Which solvable potential comes closest to the Gaussian-screened Coulomb potential?

In the continuum in three dimensions, H = −½∇² + V(r) in atomic units, with V(r) = −e^(−0.005r²)/r. With n radial nodes, bound the levels (n = 0, ℓ = 0), (n = 0, ℓ = 1), (n = 0, ℓ = 2) and (n = 1, ℓ = 1) by pointwise comparison with solvable potentials. Errors, in brackets, are relative to the binding energy.

Bounds are rounded outwards (lower ones down, upper ones up). Errors and the gap come from the printed numbers.

Let U be V plus the centrifugal term. If U − W ≥ c everywhere, min–max puts each level above c plus W's level, and U − W ≤ c puts it below. Each c is proved in interval arithmetic, for rounded parameters. Only some of the forms tried are listed. On each side the last is the best, leaving aside any that barely improves on a simpler one or whose fitted range far exceeds the state's radius. Errors are measured from the middle of the node count's interval.

For n = 0, ℓ = 0, U = −e^(−0.005r²)/r, and a validated node count gives −0.4926257 < E < −0.4926256.
- The Coulomb form, W = ½[s(s − 1)/r² − b/r], has the level ½[−b²/(2n + 2s)²]. With s = 1 and b = 2: W = −1/r and U − W ≥ 0, tightest at r = 0 and ∞. Adding ½[−(2/2)²] ≈ −0.50000 gives E ≥ −0.5000 (1.5%).
- From below, the search found no gain, after rounding, from moving s away from 1 in the Coulomb form.
- Coulomb, with s = 1 and b = 2: W = −1/r and U − W ≤ 0.0452, tightest at r ≈ 16. Adding ½[−(2/2)²] ≈ −0.5000 gives E ≤ −0.454 (7.8%).
- Kratzer, with s = 1.02 and b = 2.09: W = 0.0102/r² − 1.045/r and U − W ≤ 0.052, tightest at r ≈ 0.46. Adding ½[−(2.09/2.04)²] ≈ −0.5248 gives E ≤ −0.472 (4.2%).
- The trigonometric Rosen–Morse form, W = ½[s(s − 1)α²/sin²(αr) − bα cot(αr)], has the level ½[−b²/(2n + 2s)² + α²(n + s)²] inside a wall at π/α. With α = 0.12, s = 1 and b = 2: W = −0.12 cot(0.12r) and U − W ≤ 0.0002637, tightest at r ≈ 2.0. Adding ½[0.12² − (2/2)²] ≈ −0.4928000 gives E ≤ −0.492536 (0.018%).
The gap is 1.5%. This is how far the two best curves lie from U:
r | 0.28 | 0.66 | 1.3 | 2.3 | 3.7
probability inside r | 2% | 15% | 49% | 84% | 98%
Coulomb, below | 0.0014 | 0.0033 | 0.0065 | 0.0113 | 0.0179
trigonometric Rosen–Morse, above | 0.0002 | 0.0001 | 0.00004 | 0.00001 | 0.0004

For n = 0, ℓ = 1, U = −e^(−0.005r²)/r + 1/r², and a validated node count gives −0.103029 < E < −0.103028.
- Kratzer, with s = 1.85 and b = 1.77: W = 0.78625/r² − 0.885/r and U − W ≥ −0.0001, tightest at r ≈ 2.8 and ∞. Adding ½[−(1.77/3.7)²] ≈ −0.1144 gives E ≥ −0.115 (12%).
- The Eckart form, W = ½[s(s − 1)α²/sinh²(αr) − bα coth(αr)], has the level ½[−b²/(2n + 2s)² − α²(n + s)²] if b > 2α(n + s)². With α = 0.036, s = 2 and b = 2.13: W = 0.001296/sinh²(0.036r) − 0.03834 coth(0.036r) and U − W ≥ 0.03756, tightest at r ≈ 3.6. Adding ½[−(2.13/4)² − 0.072²] ≈ −0.14437 gives E ≥ −0.1069 (3.8%).
- Coulomb, with s = 2 and b = 2: W = 1/r² − 1/r and U − W ≤ 0.0452, tightest at r ≈ 16. Adding ½[−(2/4)²] ≈ −0.1250 gives E ≤ −0.079 (23%).
- Kratzer, with s = 2.15 and b = 2.42: W = 1.23625/r² − 1.21/r and U − W ≤ 0.05867, tightest at r ≈ 2.7 and 13. Adding ½[−(2.42/4.3)²] ≈ −0.158367 gives E ≤ −0.0996 (3.3%).
- Trigonometric Rosen–Morse, with α = 0.093, s = 2.02 and b = 2.07: W = 0.0089101998/sin²(0.093r) − 0.096255 cot(0.093r) and U − W ≤ 0.011056, tightest at r ≈ 5.2. Adding ½[0.18786² − (2.07/4.04)²] ≈ −0.113619 gives E ≤ −0.10256 (0.45%).

For n = 0, ℓ = 2, U = −e^(−0.005r²)/r + 3/r², and a validated node count gives −0.019373 < E < −0.019372.
- Eckart, with α = 0.069, s = 3 and b = 2.53: W = 0.014283/sinh²(0.069r) − 0.087285 coth(0.069r) and U − W ≥ 0.08727, tightest at r ≈ 7.1 and ∞. Adding ½[−(2.53/6)² − 0.207²] ≈ −0.11033 gives E ≥ −0.0231 (19%).
- The Pöschl–Teller form, W = ½[α²s(s − 1)/sinh²(αr) − α²b(b + 1) sech²(αr)], has the level ½[−α²(b − s − 2n)²] if b > s + 2n. With α = 0.13, s = 2.13 and b = 3.69: W = 0.020338305/sinh²(0.13r) − 0.146236545 sech²(0.13r) and U − W ≥ −0.00013, tightest at r ≈ 4.6, 11 and ∞. Adding ½[−(0.13·1.56)²] ≈ −0.02056 gives E ≥ −0.0207 (6.9%).
- Coulomb, with s = 3 and b = 2: W = 3/r² − 1/r and U − W ≤ 0.04513, tightest at r ≈ 16. Adding ½[−(2/6)²] ≈ −0.05556 gives E ≤ −0.0104 (46%).
- Pöschl–Teller, with α = 0.14, s = 3 and b = 4.34: W = 0.0588/sinh²(0.14r) − 0.22712088 sech²(0.14r) and U − W ≤ 0.00375, tightest at r ≈ 7.9 and 24. Adding ½[−(0.14·1.34)²] ≈ −0.01760 gives E ≤ −0.0138 (29%).
- Kratzer, with s = 3.19 and b = 2.61: W = 3.49305/r² − 1.305/r and U − W ≤ 0.064935, tightest at r ≈ 11. Adding ½[−(2.61/6.38)²] ≈ −0.083678 gives E ≤ −0.01874 (3.3%).

For n = 1, ℓ = 1, U = −e^(−0.005r²)/r + 1/r², and a validated node count gives −0.01685 < E < −0.01684.
- Eckart, with α = 0.062, s = 2 and b = 2.46: W = 0.003844/sinh²(0.062r) − 0.07626 coth(0.062r) and U − W ≥ 0.076, tightest at r ≈ 6.8 and ∞. Adding ½[−(2.46/6)² − 0.186²] ≈ −0.10135 gives E ≥ −0.0254 (51%).
- Pöschl–Teller, with α = 0.17, s = 1.23 and b = 4.02: W = 0.004087905/sinh²(0.17r) − 0.29160678 sech²(0.17r) and U − W ≥ −0.01536, tightest at r ≈ 1.9 and 11. Adding ½[−(0.17·0.79)²] ≈ −0.00902 gives E ≥ −0.0244 (45%).
- Coulomb, with s = 2 and b = 2: W = 1/r² − 1/r and U − W ≤ 0.04513, tightest at r ≈ 16. Adding ½[−(2/6)²] ≈ −0.05556 gives E ≤ −0.0104 (38%).
- Kratzer, with s = 2.12 and b = 2.37: W = 1.1872/r² − 1.185/r and U − W ≤ 0.05701, tightest at r ≈ 13. Adding ½[−(2.37/6.24)²] ≈ −0.07213 gives E ≤ −0.0151 (10%).

By these comparisons, the step from (n = 0, ℓ = 2) up to (n = 1, ℓ = 1) is between −0.006 and 0.006, which leaves their order open.